Exactly solvable pieces for the spin-3/2 Heisenberg model on the bilayer kagome lattice, J = (1, 1)

Spins 3/2 sit on the infinite bilayer kagome lattice. Its 2D cell has six sites (A1 to A6), and A2(0,1) is A2 shifted by (0,1) cells. Each cell's 15 bonds form two symmetry classes:
class 1, J₁ = 1: A1–A2, A1–A2(0,1), A1–A3, A1–A3(−1,1), A2–A3, A2–A3(−1,0), A4–A5, A4–A5(−1,1), A4–A6, A4–A6(0,1), A5–A6, A5–A6(1,0) (in a layer, making separate nets)
class 2, J₂ = 1: A1–A4, A2–A6, A3–A5 (rungs, making dimers)
H = Σ J Sᵢ·Sⱼ counts each bond once, with ħ = 1. Bound the ground-state energy per site, e.

Decimal bounds are rounded outwards (lower ones down, upper ones up). Gaps and percentages come from the printed numbers.

Let cₖ be the mean of ⟨S·S⟩ over class k. The classes have 2 and 1/2 bonds per site, so e = 2c₁ + (1/2)c₂. An operator inequality on a small piece, averaged over its symmetry copies, constrains c₁ and c₂ in any state. Minimizing e under such constraints gives a lower bound. A piece's sites are numbered as listed, and a sum of spins shares its letter with its quantum number.

Single bonds allow −15/4 ≤ c₁, c₂ ≤ 9/4, so e ≥ −75/8, with the optimum c = (−15/4, −15/4).

Stars.
(a) On the five-arm star {A1, A2, A3, A4, A2(0,1), A3(−1,1)}, K = S₂+…+S₆ and T = S₁+K give S₁·K = (1/2)T(T+1) − (1/2)K(K+1) − 15/8, with minimum −51/4 at (K, T) = (15/2, 6) (next −45/4 at (13/2, 5), then −39/4 at (11/2, 4)). Its bonds 1–2, 1–3, 1–5, 1–6 (class 1) and 1–4 (class 2) give 4c₁ + c₂ ≥ −51/4, which the last optimum's −75/4 violates.
By (a), e = (1/2)(4c₁ + c₂) ≥ −51/8, now at c = (−9/4, −15/4).

Simplices.
(b) On the triangle {A1, A2, A3}, T = S₁+S₂+S₃ gives S₁·S₂ + S₁·S₃ + S₂·S₃ = (1/2)T(T+1) − 45/8, with minimum −21/4 at T = 1/2 (next −15/4 at 3/2, then −5/4 at 5/2). Its three bonds of class 1 give 3c₁ ≥ −21/4, which the last optimum's −27/4 violates.
By c₂ ≥ −15/4 and (b), e = (1/2)c₂ + (2/3)(3c₁) ≥ −15/8 − 7/2 = −43/8, now at c = (−7/4, −15/4).

Complete multipartite pieces.
(c) On the square {A1, A5, A3, A4} (opposite corners first), K = S₁+S₂, L = S₃+S₄ and T = K+L give K·L = (1/2)T(T+1) − (1/2)L(L+1) − (1/2)K(K+1), with minimum −12 at (K, L, T) = (3, 3, 0) (next −11 at (3, 3, 1)). Its bonds 1–3, 2–4 (class 1) and 1–4, 2–3 (class 2) give 2c₁ + 2c₂ ≥ −12, which the last optimum's −11 satisfies.
They gain nothing, as c = (−7/4, −15/4) still satisfies the one inequality kept for these pieces.

Pieces with weighted inner bonds.
(d) On the tailed triangle {A1, A4, A2, A3}, K = S₃+S₄, L = S₂+K and T = S₁+L give 4S₁·L + 3S₃·S₄ = 2T(T+1) − 2L(L+1) + (3/2)K(K+1) − 75/4, with minimum −117/4 at (K, L, T) = (1, 5/2, 1) and (2, 7/2, 2) (next −105/4 at (0, 3/2, 0) and (3, 9/2, 3)). Its bonds 1–3, 1–4, 3–4 (class 1) and 1–2 (class 2), counted with their weights, give 11c₁ + 4c₂ ≥ −117/4, which the last optimum's −137/4 violates.
(e) On the 6-site piece {A1, A4, A2, A3, A2(0,1), A3(−1,1)}, K = S₃+S₄, L = S₅+S₆, M = S₂+K+L and T = S₁+M give 4S₁·M + 3S₅·S₆ + 3S₃·S₄ = 2T(T+1) − 2M(M+1) + (3/2)L(L+1) + (3/2)K(K+1) − 30, with minimum −87/2 at (K, L, M, T) = (1, 1, 7/2, 2), (1, 2, 9/2, 3) and (2, 2, 11/2, 4) (next −81/2), up to swapping like groups of sites. Its bonds 1–3, 1–4, 1–5, 1–6, 3–4, 5–6 (class 1) and 1–2 (class 2), counted with their weights, give 22c₁ + 4c₂ ≥ −87/2, which the last optimum's −107/2 violates.
By (d) and (e), e = (3/44)(11c₁ + 4c₂) + (5/88)(22c₁ + 4c₂) ≥ −351/176 − 435/176 = −393/88, now at c = (−57/44, −15/4).

Trial states give upper bounds.
Point the spins in a plane, with A1 at 0°, A2 at 120°, A3 at 240°, A4 at 180°, A5 at 60°, A6 at 300° in every cell. Then c₁ = (9/4)cos 120° and c₂ = (9/4)cos 180°, so e ≤ −27/8 = −3.375.
Put A3, A4 and A6 down and A1, A2 and A5 up in every cell. Then 8 of 12 and 3 of 3 bonds are antiparallel, so c = (−3/4, −9/4) and e ≤ −21/8 = −2.625.
On each antiparallel bond, with i up and j down, now apply exp(−2iθ SˣᵢSʸⱼ), and write s = sin θ, u = cos θ. These gates commute, and a partner of spin S shortens a site's mean spin by u^(2S). Summing 2S over a site's partners gives m = 9 (A1, A2, A4, A6) and 15 (A3, A5). With g = uᵐ⁻¹, a gated bond's ⟨S·S⟩ is multiplied by gᵢgⱼ + s(gᵢ + gⱼ), and any other's by u^(2S) for each partner that its ends don't share:
  c₁ = (3/4)u¹² − (3/2)u²² − (3/2)su⁸ − (3/2)su¹⁴
  c₂ = −(3/2)u¹⁶ − (3/4)u²⁸ − 3su⁸ − (3/2)su¹⁴
At s = 0.11, c ≈ (−0.9235, −2.4591) and e ≤ −3.0765.
Or isolate the square {A1, A6, A2, A4} and the bond {A3, A5}, repeated in every cell. Rotation-averaged ground states make all other bonds vanish. On {A1, A6, A2, A4}, the levels are those of (c). So e ≤ (−12 − 15/4)/6 = −21/8 = −2.625.

Each row keeps the pieces above it, except in the last column. Gaps run from the exact fractions above to the −27/8 of the coplanar state, relative to its magnitude.
pieces added | inequalities kept for these pieces (the strongest for each left side) | e ≥ | gap | e ≥ from these and single bonds
single bonds | 4 | −9.3750 | 178% | −9.3750
stars | 5 | −6.3750 | 89% | −6.3750
simplices | 1 | −5.3750 | 59% | −5.3750
complete multipartite pieces | 1 | −5.3750 | 59% | −8.6250
pieces with weighted inner bonds | 17 | −4.4660 | 32% | −4.4660
The last column also rests on:
  for complete multipartite pieces, e = (3/2)c₁ + (1/4)(2c₁ + 2c₂) ≥ −45/8 − 3 = −69/8
Of the inequalities kept in all rows together, 19 aren't printed above, as no bound in the table needs them.

So −4.4660 ≤ e ≤ −3.3750. The coplanar state, with c = (−9/8, −9/4), leaves slack 63/8 in (d) and 39/4 in (e). Multiplied by 3/44 and 5/88, that is 49% and 51% of the gap of 12/11. With e ≤ −27/8, the inequalities above force −1.750 ≤ c₁ ≤ −0.750; c₂ ≤ 0.250.

Varying J₂ alone also uses:
  22c₁ ≥ −69/2, from weights 4 (1–2, 1–3, 1–4, 1–5) and 3 (2–3, 4–5) on the bow tie {A1, A2, A3, A2(0,1), A3(−1,1)}
The bound is then a broken line:
J₂ | optimal c | e ≥
0 to 8/11 | (−69/44, −9/4) | −69/22 − (9/8)J₂
8/11 to 2 | (−57/44, −15/4) | −57/22 − (15/8)J₂